A sum of squares for two coupled anharmonic coordinates

(a) A particle in two dimensions has H = −∇² + V with V = 2x⁴ + 2y⁴ − xy² − y²/4 (ħ²/2m = 1). E₀ is its lowest energy. Enclose E₀ between a sum of squares and a Gaussian.
(b) As in (a), with V = 4x⁴ + 2y⁴ − xy² − y²/4.
(c) As in (a), with V = 9x⁴ + 2y⁴ − xy² − y²/4.

Bounds are rounded outwards (lower ones down, upper ones up). Gaps and percentages come from the rounded numbers as printed.

(a) For any real vector field W, H = ΣAᵢ†Aᵢ + U with Aᵢ = ∂ᵢ + Wᵢ and U = V + div W − |W|². So E₀ ≥ min U.

W = (x, y) has div W = 2 and |W|² = x² + y², so
  U = 2x⁴ + 2y⁴ − xy² − x² − 5y²/4 + 2
    = 2(x² − 3/8)² + 2(y² − x/4 − 5/16)² + (3/8)(x − 5/12)² + 35/24
and E₀ ≥ 35/24 > 1.45.

W = (4x/3 − 1/6, 4y/3) has div W = 8/3 and |W|² = 16x²/9 + 16y²/9 − 4x/9 + 1/36, so
  U = 2x⁴ + 2y⁴ − xy² − 16x²/9 − 73y²/36 + 4x/9 + 95/36
    = 2(x² − 35/72)² + 2(y² − x/4 − 73/144)² + (1/24)(x − 3/4)² + 2111/1296
and E₀ ≥ 2111/1296 > 1.62.

Upper bound. Let ψ² be Gaussian with variances (α, β) and mean (x₀, 0), so that its kinetic energy is 1/(4α) + 1/(4β). Here ⟨V⟩ = 2x₀⁴ + 12x₀²α + 6α² + 6β² − x₀β − β/4. With α = 1/4, β = 1/4 and x₀ = 0, E₀ ≤ (1 + 1) + (3/8 + 3/8 − 1/16) = 43/16 < 2.69.

So 1.62 ≤ E₀ ≤ 2.69, a gap of 41% of the zero-point energy (2.61). Numerically (uncertified) E₀ ≈ 2.588. On the same scale the lower bounds 1.45 and 1.62 miss it by 44% and 37%, and the upper by 3.9%.

(b) W = (x, y) has div W = 2 and |W|² = x² + y², so
  U = 4x⁴ + 2y⁴ − xy² − x² − 5y²/4 + 2
    = 4(x² − 1/4)² + 2(y² − x/4 − 5/16)² + (7/8)(x − 5/28)² + 171/112
and E₀ ≥ 171/112 > 1.52.

W = (3x/2, y) has div W = 5/2 and |W|² = 9x²/4 + y², so
  U = 4x⁴ + 2y⁴ − xy² − 9x²/4 − 5y²/4 + 5/2
    = 4(x² − y²/16 − 9/32)² + (127/64)(y² − 121/254)² + (1/2)(xy − y)² + 1761/1016
and E₀ ≥ 1761/1016 > 1.73.

W = (3x/2 − 1/6, 4y/3) has div W = 17/6 and |W|² = 9x²/4 + 16y²/9 − x/2 + 1/36, so
  U = 4x⁴ + 2y⁴ − xy² − 9x²/4 − 73y²/36 + x/2 + 101/36
    = 4(x² − 5/16)² + 2(y² − x/4 − 73/144)² + (1/8)(x − 1/36)² + 4927/2592
and E₀ ≥ 4927/2592 > 1.90.

Upper bound. Here ⟨V⟩ = 4x₀⁴ + 24x₀²α + 12α² + 6β² − x₀β − β/4. With α = 1/4, β = 1/4 and x₀ = 1/40, E₀ ≤ (1 + 1) + (482401/640000 + 3/8 − 1/160 − 1/16) < 3.07.

So 1.90 ≤ E₀ ≤ 3.07, a gap of 40% of the zero-point energy (2.96). Numerically (uncertified) E₀ ≈ 2.939. On the same scale the lower bounds 1.52, 1.73 and 1.90 miss it by 48%, 41% and 35%, and the upper by 4.4%.

(c) W = (3x/2, 3y/2) has div W = 3 and |W|² = 9x²/4 + 9y²/4, so
  U = 9x⁴ + 2y⁴ − xy² − 9x²/4 − 5y²/2 + 3
    = 9(x² − y²/36 − 1/8)² + (287/144)(y² − 63/82)² + (1/2)(xy − y)² + 69/41
and E₀ ≥ 69/41 > 1.68.

W = (2x, y) has div W = 3 and |W|² = 4x² + y², so
  U = 9x⁴ + 2y⁴ − xy² − 4x² − 5y²/4 + 3
    = 9(x² − y²/18 − 2/9)² + (71/36)(y² − 1/2)² + (xy − y/2)² + y²/4 + 33/16
and E₀ ≥ 33/16 > 2.06.

W = (2x − 1/12, y) has div W = 3 and |W|² = 4x² + y² − x/3 + 1/144, so
  U = 9x⁴ + 2y⁴ − xy² − 4x² − 5y²/4 + x/3 + 431/144
    = 9(x² − 1/4)² + 2(y² − x/4 − 5/16)² + (3/8)(x + 1/36)² + 1931/864
and E₀ ≥ 1931/864 > 2.23.

Upper bound. Here ⟨V⟩ = 9x₀⁴ + 54x₀²α + 27α² + 6β² − x₀β − β/4. With α = 1/6, β = 1/3 and x₀ = 0, E₀ ≤ (3/2 + 3/4) + (3/4 + 2/3 − 1/12) = 43/12 < 3.59.

So 2.23 ≤ E₀ ≤ 3.59, a gap of 39% of the zero-point energy (3.48). Numerically (uncertified) E₀ ≈ 3.464. On the same scale the lower bounds 1.68, 2.06 and 2.23 miss it by 51%, 40% and 35%, and the upper by 3.6%.